Freezing one spin at a time: a lower bound for a 12-site piece of the triangular lattice in the Hubbard model

The sites, with one orbital each, lie on a triangular grid:

   1   2
     3
   4   5       6
 7   8   9  10  11
      12

The 18 nearest-neighbour bonds are 1–2–3–4–5, 7–8–9–10–11, 1–3, 3–5, 4–7, 4–8, 5–8, 5–9, 6–10, 6–11, 8–12 and 9–12. The Hamiltonian is H = −Σ tᵢⱼhᵢⱼ + U Σ nᵢ↑nᵢ↓, where hᵢⱼ = Σσ (c†ᵢσ cⱼσ + h.c.) hops along a bond. The hopping tᵢⱼ is 0.5 on 1–3 and 2–3, and 1 on the other bonds, with U = 4.

We bound E₀, the lowest energy of this finite lattice model with six electrons, from below using only 12×12 matrices.

Bounds are rounded outwards (lower ones down, upper ones up), unless marked “about”. Gaps and percentages come from the printed numbers.

The one-electron levels are −3.509, −2.150, −1.517, −1, −0.473, 0.477, 0.860, 1 (twice), 1.463, 1.819 and 2.030, so six free electrons close a shell below a gap of 0.517. Minimizing the one-body part and the interaction separately gives about −14.35. From above, the best determinant found, which breaks spin symmetry with |n↑ − n↓| up to 0.41, gives −11.372 and a Lanczos vector of spin 0 over 48,400 determinants gives E₀ ≤ −12.270, a correlation energy of 0.898.

Every multiplet has a state with three electrons of each spin. Write H = H↑ + H↓, where H↑ has the up spins' one-body terms and half of the interaction. The down electrons don't move in H↑ (a Falicov–Kimball model), so its minimum is found by freezing them on three sites, raising those by 2, and filling the lowest three levels. H↓ has the same minimum. There are 220 patterns, in 138 symmetry classes, and all were bounded in interval arithmetic in <0.01 s. These are the lowest eight and the highest two. A bond is cut if just one of its ends holds a frozen electron.

frozen on | equivalent patterns | bonds cut | moving electrons there | energy ≥
{1, 2, 7} | 1 | 4 | 0.06 | −6.8225
{1, 2, 3} | 1 | 2 | 0.07 | −6.6333
{1, 2, 5} | 1 | 6 | 0.13 | −6.6227
{1, 7, 12} | 2 | 6 | 0.17 | −6.5922
{1, 2, 12} | 1 | 4 | 0.14 | −6.5692
{7, 9, 12} | 1 | 6 | 0.18 | −6.5578
{4, 7, 12} | 1 | 6 | 0.19 | −6.5567
{1, 5, 7} | 2 | 8 | 0.20 | −6.5440
{3, 8, 10} | 1 | 12 | 0.43 | −5.8530
{6, 8, 10} | 2 | 8 | 0.36 | −5.8271

With {1, 2, 7} frozen, the filled levels are −3.415, −2.123 and −1.285, and the next is −0.153. Before rounding, the filled levels add up to the table's first energy, so E₀ ≥ 2×(−6.8225) = −13.6450. That closes 34% of the distance from −14.35 to the upper bound and leaves 153% of the correlation energy.

Nothing yet makes the frozen and the moving electrons share one density, as the two spins do at Sᶻ = 0 in any multiplet. Adding Σ wᵢ(nᵢ↑ − nᵢ↓) to H↑ and subtracting it from H↓ leaves H unchanged, and keeps the halves mirror images. A moving electron now pays wᵢ and a frozen one −wᵢ. The table gives mean densities per spin and site for the pattern above, each rounded on its own, and tuned values of w, with w₁ = 0.

equivalent sites | frozen | moving | trial state | w
1, 2 | 1 | 0.01 | 0.24 | 0
3 | 0 | 0.35 | 0.27 | 0.13
4 | 0 | 0.34 | 0.25 | 0.2
5 | 0 | 0.26 | 0.22 | 0.16
6, 11 | 0 | 0.32 | 0.30 | 0.1
7 | 1 | 0.03 | 0.12 | −0.05
8 | 0 | 0.32 | 0.28 | 0.27
9 | 0 | 0.35 | 0.25 | 0.16
10 | 0 | 0.36 | 0.33 | 0.28
12 | 0 | 0.32 | 0.21 | −0.01

lowest patterns now | bonds cut | filled levels' sum ≥ | Σw over the pattern | energy ≥
{1, 2, 5} | 6 | −6.1907 | 0.16 | −6.3507
{5, 9, 12} | 6 | −6.0383 | 0.31 | −6.3483
{1, 2, 3} | 2 | −6.2157 | 0.13 | −6.3457
{4, 5, 9} | 8 | −5.8254 | 0.52 | −6.3454
{4, 7, 10} | 7 | −5.9135 | 0.43 | −6.3435
{4, 9, 12} | 8 | −5.9934 | 0.35 | −6.3434

So E₀ ≥ 2×(−6.3507) = −12.7014, and the gap shrinks by 69%, to 48% of the correlation energy. For other U and electron numbers N the same steps give:

U | N | a lowest pattern at w = 0 | bonds cut | E₀ ≥ | with tuned w | E₀ ≤ (determinant)
−4 | 6 | {3, 8, 10} | 12 | −20.309 | −19.921 | −18.238
0.5 | 6 | {1, 2, 7} | 4 | −14.140 | −14.001 | −13.949
2 | 6 | {1, 2, 7} | 4 | −13.822 | −13.184 | −12.752
8 | 6 | {1, 2, 7} | 4 | −13.485 | −12.290 | −9.489
16 | 6 | {1, 2, 7} | 4 | −13.358 | −11.997 | −8.308
4 | 2 | {1} | 2 | −7.013 | −6.584 | −6.391
4 | 4 | {1, 2} | 2 | −11.292 | −10.388 | −9.806
4 | 8 | {1, 2, 6, 12} | 6 | −13.603 | −13.238 | −11.341
4 | 10 | {1, 5, 6, 11, 12} | 10 | −12.061 | −11.814 | −9.574
4 | 12 | {1, 4, 5, 6, 8, 10} | 12 | −8.971 | −8.463 | −5.861